Ising model on the ruby lattice, with J₁, J₂, W and h

The infinite ruby lattice has sites (−1,−1), (2,−1), (1,1), (3,1), (−1,2), (1,3), repeated with periods (5,0) and (0,5), with metric R² = x² + xy + y². Each site has a spin σ = ±1, and H = Σ J σᵢσⱼ + Σ W σᵢσⱼσₖ − Σ h σᵢ, counting each pair once, with couplings labelled by symmetry class. W acts on every image of the right triangle (2,−1), (1,1), (3,1) (2 per site).

class | R² | example | pairs per site
1 | 3 | (2,−1) to (1,1) | 1
2 | 4 | (1,1) to (3,1) | 1

Bound the ground-state energy per site, E₀, for (J₁, J₂, W, h) = (2, 1, 1, 7), (3, 1, 1, 1) and (2, −1, −1, 1).

With spatial averages M = ⟨σ⟩, C = ⟨σᵢσⱼ⟩ and T = ⟨σᵢσⱼσₖ⟩, the energy per site is E = J₁C₁ + J₂C₂ + 2WT − hM. An inequality that holds in every state of a small cluster can be averaged over all the cluster's symmetry images. That makes it a linear constraint on these moments in any configuration, periodic or not. Below, a, b, c, … are the values on a cluster's sites, in order, and brackets give the classes of their pairs. Each step adds a constraint that the last optimum violates, and minimizes E again. The steps were picked from a wider search, with the final certificate known.

For (2, 1, 1, 7), E = −7M + 2C₁ + C₂ + 2T. Term by term, E ≥ −12 at the moments (M, C₁, C₂, T) = (1, −1, −1, −1).
On the pair a (2,−1), b (1,1) [in class 1], L₁ = ⟨(1−a)(1−b)⟩ = 1 − 2M + C₁ ≥ 0. It was −2 at the last optimum; now linear programming gives E ≥ −8 at (1, 1, −1, −1).
On (1,1), (3,1) [in class 2], L₂ = ⟨(1−a)(1−b)⟩ = 1 − 2M + C₂ ≥ 0. It was −2; now E ≥ −6 at (1, 1, 1, −1).
On the right triangle a (2,−1), b (1,1), c (3,1) [bc in class 2; abc in T], ⟨(1−a)(1−b)(1+c) + (1−a)(1+b)(1−c)⟩ = 2 − 2M − 2C₂ + 2T, so L₃ = 1 − M − C₂ + T ≥ 0. It was −2; now E ≥ −16/3 at (1/3, −1/3, −1/3, −1).
On the rectangle a (2,−1), b (4,−1), c (1,1), d (3,1), add these lines, whose means follow the arrows:
  ac + bd → 2C₁
  abc + abd + acd + bcd → 4T
Over 2⁴ states the least sum is −2, so L₄ = 1 + C₁ + 2T ≥ 0. It was −4/3; now E ≥ −9/2 at (1/2, 0, 0, −1/2).
The certificate is E + 9/2 = (11/8)L₁ + (7/4)L₂ + (3/4)L₃ + (5/8)L₄, in which no term is negative. From above, a search of periodic cells suggests σ = −1 only at (−1,−3), (3,1), (−1,4), with periods (5,0), (−5,10) (12-site cell). Per cell 6 of 12 and 6 of 12 pairs are antiparallel, which matches the optimum, so E₀ = −9/2.
Relative to the ordering energy (a uniformly random configuration’s energy minus this one’s), 9/2, the gap went 167%, 78%, 33%, 19%, 0, and dropping one constraint reopens it to 41% (L₁), 78% (L₂), 33% (L₃) or 19% (L₄). The simpler choice of σ = −1 only where x ≡ 2, 3 mod 5 (6-site cell) has moments (1/3, −1/3, −1/3, 1/3), so the certificate's nonzero terms are L₃ = 4/3 and L₄ = 4/3, and it lies (3/4)·(4/3) + (5/8)·(4/3) = 11/6 above the lower bound.

For (3, 1, 1, 1), E = −M + 3C₁ + C₂ + 2T. With L₁ to L₄, E ≥ −4 at (0, −1, −1, 0).
On (1,1), (3,1), (1,3) [all pairs in class 2], ⟨(a+b+c)²⟩ = 3 + 6C₂ ≥ 1, as the sum is odd, so L₅ = 1 + 3C₂ ≥ 0. It was −2; now E ≥ −10/3 at (0, −1, −1/3, 0).
The certificate is E + 10/3 = (1/2)L₁ + L₄ + (1/3)L₅ + (3/2)(1 + C₁). Take σ = −1 only where y ≡ 1, 4, 7, 8 mod 10 (12-site cell). Per cell 12 of 12 and 8 of 12 pairs are antiparallel, which matches the optimum, so E₀ = −10/3.
Relative to the ordering energy, 10/3, the gap went 20%, 0, and dropping one constraint reopens it to 10% (L₁), 60% (L₄) or 20% (L₅). For general couplings the multipliers are h/2 on L₁, W on L₄, J₂/3 on L₅ and (2J₁ − 2W − h)/2 on (1 + C₁). Varying h alone, the proof holds for 0 ≤ h ≤ 4. Above 4 the structure is beaten by σ = −1 only at (−1,−1), (1,1), (2,4), (3,6), with periods (5,0), (−5,10) (12-site cell), with moments (1/3, −1/3, −1/3, −1/3).

For (2, −1, −1, 1), E = −M + 2C₁ − C₂ − 2T. With L₁ to L₅, E ≥ −5 at (0, −1, 1, 1).
On (2,−1), (1,1), (3,1) [ab in class 1; abc in T], ⟨(1−a)(1−b)(1−c) + (1+a)(1+b)(1−c)⟩ = 2 − 2M + 2C₁ − 2T, so L₆ = 1 − M + C₁ − T ≥ 0. It was −1; now E ≥ −4 at (−1, −1, 1, 1).
On the sites of L₃, ⟨(1+a)(1−b)(1+c) + (1+a)(1+b)(1−c)⟩ = 2 + 2M − 2C₂ − 2T, so L₇ = 1 + M − C₂ − T ≥ 0. It was −2; now E ≥ −3 at (0, −1, 1, 0).
The certificate is E + 3 = (3/2)L₆ + (1/2)L₇ + (1/2)(1 + C₁) + (1/2)(1 − C₂). Take σ = −1 only where x ≡ 1, 3 mod 5 (6-site cell). Per cell 6 of 6 and 0 of 6 pairs are antiparallel, which matches the optimum, so E₀ = −3.
Relative to the ordering energy, 3, the gap went 67%, 33%, 0, and dropping one constraint reopens it to 33% (L₆) or 33% (L₇). As T = −(1/2)L₆ − (1/2)L₇ + (1/2)(1 + C₁) + (1/2)(1 − C₂), any configuration within ε of E₀ has −ε ≤ T ≤ ε.

The searches whose results were kept took 0.4 s.